Lower bounds from smaller clusters, for charges (+4, −1, −1, −1, −1) of masses (5, 1, 1, 1, 1)

Five point charges move in continuous three-dimensional space, with H = Σ pᵢ²/2mᵢ + Σᵢ<ⱼ qᵢqⱼ/rᵢⱼ and ħ = 1. Particles 1 to 5 have charges +4, −1, −1, −1, −1 and masses 5, 1, 1, 1, 1. E is the bottom of the spectrum, at zero total momentum. No exclusion principle is imposed, as if identical particles were bosons or all had different internal states. Labels such as 12 name groups of particles. Bound E by splitting H.

Bounds are rounded outwards (lower ones down, upper ones up). Gaps, and percentages of them, come from the printed numbers.

If H is split into pieces, E is at least the sum of their ground energies. An attraction −g/r with kinetic energy νk²/2, where the momentum k is conjugate to the separation, has the ground energy −g²/(2ν). An isolated pair has ν = 1/mᵢ + 1/mⱼ:
attracting pairs | g | ν | energy alone
12, 13, 14, 15 | 4 | 1.2 | −20/3

Drop the repulsions (23, 24, 25, 34, 35, 45) and divide each particle's kinetic energy equally among its attractions. Rounded down, the pairs get ν₁₂ = ν₁₃ = ν₁₄ = ν₁₅ = 1.05, so E ≥ −½[4 × 16/1.05] ≥ −30.477. Tuning the shares was found to gain under 1%.

At zero total momentum p₁ can be eliminated, and any combination Σcₙpₙ with cⱼ − cᵢ = 1 (and c₁ = 0) is conjugate to the separation of i and j. A semidefinite program picks
k₁₂ = p₂ + 0.079p₃ + 0.079p₄ + 0.079p₅, ν₁₂ = 1.176
k₁₃ = 0.079p₂ + p₃ + 0.079p₄ + 0.079p₅, ν₁₃ = 1.176
k₁₄ = 0.079p₂ + 0.079p₃ + p₄ + 0.079p₅, ν₁₄ = 1.176
k₁₅ = 0.079p₂ + 0.079p₃ + 0.079p₄ + p₅, ν₁₅ = 1.176
To three decimals, Σνk² is 1.198p₂² + 1.198p₃² + 1.198p₄² + 1.198p₅² + 0.401p₂·p₃ + 0.401p₂·p₄ + 0.401p₂·p₅ + 0.401p₃·p₄ + 0.401p₃·p₅ + 0.401p₄·p₅, and twice the kinetic energy is 1.2p₂² + 1.2p₃² + 1.2p₄² + 1.2p₅² + 0.4p₂·p₃ + 0.4p₂·p₄ + 0.4p₂·p₅ + 0.4p₃·p₄ + 0.4p₃·p₅ + 0.4p₄·p₅. Unrounded, the latter minus the former is positive semidefinite. So E ≥ −½[4 × 16/1.176] ≥ −27.211.

A triple can also keep part of a repulsion. Each takes a positive part of the kinetic form, which fixes its three ν (rounded here, with their shares of the isolated values; the rest of each is spent in triples that lack that pair). Its energy is at least inf (hφ)/φ for its Hamiltonian h and any φ > 0 (Barta). Here log φ is a polynomial of 255 terms in compactified distances, and Bernstein expansions verify the infimum. With optimized shares:
123 (and likewise 124, 125, 134, 135, 145): potential −(4/3)/r₁₂ − (4/3)/r₁₃ + 1/r₂₃, with ν₁₂ = 0.3992 (33%), ν₁₃ = 0.3992 (33%), ν₂₃ = 0.5183 (26%). Its pair 12 alone would have −2.227, and the triple is above −2.7333.
So E ≥ −6 × 2.7333 ≥ −16.400.

From above, 300 correlated Gaussians give E ≤ −16.012, in ball arithmetic. Relative to that energy:
pieces | E ≥ | gap | seconds
pairs, equal shares | −30.477 | 90% | –
pairs, mixed momenta | −27.211 | 70% | 0.02
triples | −16.400 | 2.4% | 24
Thus −16.400 ≤ E ≤ −16.012, from the row for triples. Triples close 97% of the gap that pairs leave.

The rest is uncertified. The triples' own trial energies add up to −16.351, so up to about 13% of their gap comes from bounding them, and the rest from the splitting. With the repulsions dropped, the best triples would give about −27.1. In the Gaussian state the repulsion is 8.94 (23, 24, 25, 34, 35, 45), or 80% of the pairs' gap of 11.199.

The relaxations' optimal ⟨1/r⟩, beside the Gaussian state's:
pairs | coupling | pairs' optimum | triples' optimum | Gaussians
12, 13, 14, 15 | −4 | 3.40 | 2.6 | 2.56
23, 24, 25, 34, 35, 45 | +1 | dropped | 1.4 | 1.49